A sum of squares for a Heisenberg magnet on a graph of eight sites and eight bonds

Site i has spin sᵢ and spin vector Sᵢ (ħ = 1). Enclose the lowest eigenvalue E₀ of
  H = S₁·S₂ − S₂·S₃ − S₂·S₄ + S₃·S₅ − S₃·S₆ − S₄·S₆ + S₄·S₇ + S₆·S₈, with all spins 1/2

Bounds are rounded outwards (lower ones down, upper ones up). Percentages come from the rounded numbers as printed.

The aim is to write the energy as a constant plus squares A†A, whose means cannot be negative. Write [i j] for 4Sᵢ·Sⱼ. For spins ½, [i j]² = 3 − 2[i j] and [i j][j k] + [j k][i j] = 2[i k]. H is unchanged by the site permutations (1 5 8 7)(2 3 6 4) and (1 8)(2 6). Average the ground state over the group that these generate, and write ≃ between operators that then have equal means. Let K = 4H ≃ 4[1 2] − 4[2 3], and take
  A₁ = 16 + 5[1 2] + [1 4] − 3[2 4]
    A₁² = 361 + 104[1 2] − 104[2 4] ≃ 361 + 104[1 2] − 104[2 3]
Let W = 3A₁², and compare it with the energy term by term:
operator | coefficient in W | in 80K
[1 2] | 3·104 = 312 | 320
[2 3] | 3·(−104) = −312 | −320
1 | 3·361 = 1083 | 0
So 80K ≃ W − 1083 + 8[1 2] − 8[2 3]. As ⟨W⟩ ≥ 0 and each bracket is −3 or 1, 4E₀ ≥ (−1083 − 24 − 8)/80 = −223/16 = −13.9375.

For an upper bound, take 4a + b − c + d, where a = (1,2)(3,5)(4,7)(6,8), b = (1,2)(3,5)(4,8)(6,7), c = (1,2)(3,8)(4,7)(5,6), d = (1,3)(2,5)(4,7)(6,8) are products of singlets (↑↓ − ↓↑)/√2. Between two of them, Sᵢ·Sⱼ is −3/4 or 3/4 times the overlap if their bonds link i to j in an odd or even number of steps, and otherwise 0. So
  ⟨a|H|a⟩ = (3/4)(−1 − 1 − 1 − 1) = −3
  ⟨a|b⟩ = 1/2, ⟨a|H|b⟩ = (3/8)(−1 − 1 − 1 − 1 − 1) = −15/8
  ⟨a|c⟩ = −1/2, ⟨a|H|c⟩ = (−3/8)(−1 − 1 − 1 − 1 − 1) = 15/8
  ⟨a|d⟩ = 1/2, ⟨a|H|d⟩ = (3/8)(−1 − 1 − 1 − 1 − 1) = −15/8
  ⟨b|H|b⟩ = (3/4)(−1 − 1) = −3/2
  ⟨b|c⟩ = −1/4, ⟨b|H|c⟩ = (−3/16)(−1 − 1 − 1 − 1 − 1 − 1) = 9/8
  ⟨b|d⟩ = 1/4, ⟨b|H|d⟩ = (3/16)(−1 − 1 − 1 − 1 − 1 − 1) = −9/8
  ⟨c|H|c⟩ = (3/4)(−1 − 1) = −3/2
  ⟨c|d⟩ = −1/4, ⟨c|H|d⟩ = (−3/16)(−1 − 1 − 1 − 1 − 1 − 1) = 9/8
  ⟨d|H|d⟩ = (3/4)(−1 − 1) = −3/2
and ⟨H⟩ = [16·(−3) + 8·(−15/8) − 8·(15/8) + 8·(−15/8) − 3/2 − 2·(9/8) + 2·(−9/8) − 3/2 − 2·(9/8) − 3/2]/[16 + 8·(1/2) − 8·(−1/2) + 8·(1/2) + 1 − 2·(−1/4) + 2·(1/4) + 1 − 2·(−1/4) + 1] = −417/130 ≤ −3.2076.

Hence −3.4844 ≤ E₀ ≤ −3.2076, a gap of 8.6% of the trial energy's depth below the spectrum's mean (at 0). Numerically (uncertified) E₀ ≈ −3.3009, so the lower bound has 66% of the slack.